Quantum free energy of a triangle of quartic wells at T = 1

With ħ and Boltzmann's constant 1, H = (p_x² + p_y² + p_z²)/2 + V on the whole of space, and V = −(1/4)xy − (1/4)xz − (1/4)yz + (1/4)x⁴ + (1/4)y⁴ + (1/4)z⁴. Bound F = −T ln Z, where Z = tr e^(−H/T).

Bounds are rounded outwards (lower ones down, upper ones up), and the gaps between them come from the printed numbers, unless stated otherwise.

Take a Gaussian state centred at 0 with covariances [2/3, 1/9, 1/9; 1/9, 2/3, 1/9; 1/9, 1/9, 2/3] in position and [7/6, 0, 0; 0, 7/6, 0; 0, 0, 7/6] in momentum. By Wick, ⟨x⁴⟩ = 4/3, ⟨y⁴⟩ = 4/3, ⟨z⁴⟩ = 4/3, ⟨xy⟩ = 1/9, ⟨xz⟩ = 1/9 and ⟨yz⟩ = 1/9, so ⟨H⟩ = 7/4 + 1/3 + 1/3 + 1/3 − 1/36 − 1/36 − 1/36 = 8/3. The covariances' product has eigenvalues (n + ½)² = 35/54, 35/54, 28/27, and those Bose occupations give the entropy S = Σ[(n + 1)ln(n + 1) − n ln n] ≈ 2.39406. Any state has ⟨H⟩ − TS ≥ F (Gibbs–Bogoliubov), so F ≤ 0.2727.

Oscillator states |n,m,l⟩ of frequencies 4/3, 4/3 and 4/3 have ⟨H⟩ = (27/128)n² + (27/128)m² + (27/128)l² + (337/384)n + (337/384)m + (337/384)l + 337/256, whose lowest values are 1.316, 2.405, 2.405, 2.405, 3.493, 3.493, 3.493. By Peierls's inequality their Boltzmann factors sum to at most Z, so all those with n, m, l ≤ 9 together give F ≤ 0.2583.

From below, V = (7/12)x² − (1/4)xy − (1/4)xz + (7/12)y² − (1/4)yz + (7/12)z² − 49/48 + P with P = (1/4)(x² − 7/6)² + (1/4)(y² − 7/6)² + (1/4)(z² − 7/6)² ≥ 0. Dropping P lowers every level, and leaves a harmonic well with floor −49/48, Hessian [7/6, −1/4, −1/4; −1/4, 7/6, −1/4; −1/4, −1/4, 7/6] and ω² = 2/3, 17/12, 17/12. The floor plus Σ T ln(2 sinh(ω/2T)), about −1.02083 − 0.17511 + 0.23250 + 0.23250, gives F ≥ −0.7310.

Another split, picked for its gap in a larger basis, is V = (5/4)x² − (1/4)xy − (1/4)xz + (5/4)y² − (1/4)yz + (5/4)z² − 75/16 + P with P = (1/4)(x² − 5/2)² + (1/4)(y² − 5/2)² + (1/4)(z² − 5/2)². Now keep P, and let Π project on the harmonic well's states of few quanta. The levels of ΠHΠ bound F from above. Replacing P by the smaller PΠ(ΠPΠ)⁻¹ΠP (Bazley–Fox) bounds it from below, and changes only finitely many harmonic levels, so the rest sum exactly. Gaps are relative to the estimated mean energy above V's minimum, Δ ≈ 2.77.
quanta | states | F ≥ | F ≤ | gap/Δ | time
1 | 4 | −1.538 | 0.693 | 81% | 0.01 s
2 | 10 | −0.764 | 0.376 | 41% | 0.01 s
3 | 20 | −0.240 | 0.239 | 17% | 0.02 s
4 | 35 | 0.002 | 0.186 | 6.6% | 0.03 s
6 | 84 | 0.122 | 0.152 | 1.1% | 0.07 s
8 | 165 | 0.1385 | 0.1430 | 0.16% | 0.2 s
11 | 364 | 0.14077 | 0.14109 | 0.012% | 2 s
14 | 680 | 0.140903 | 0.140927 | 0.00087% | 5 s
With 20 states the first levels lie in [1.23, 1.26], [2.06, 2.11], [2.42, 2.47], [2.42, 2.47], [2.70, 3.27], [3.17, 3.61], [3.17, 3.61]. With the first split, 84 states would leave an unrounded gap of 3.5% of Δ. That split's harmonic bound beats the first row's lower bound.

These are the bounds on F over a range of temperatures, with each simple method's parameters chosen anew.
T | harmonic: F ≥ | 680 states | Gaussian: F ≤ | Peierls: F ≤
2 | −4.634 | [−3.125, −3.117] | −2.833 | −2.921
1 | −0.731 | [0.140, 0.141] | 0.273 | 0.259
1/2 | 0.486 | [1.059, 1.060] | 1.118 | 1.136
1/4 | 0.782 | [1.229, 1.230] | 1.265 | 1.283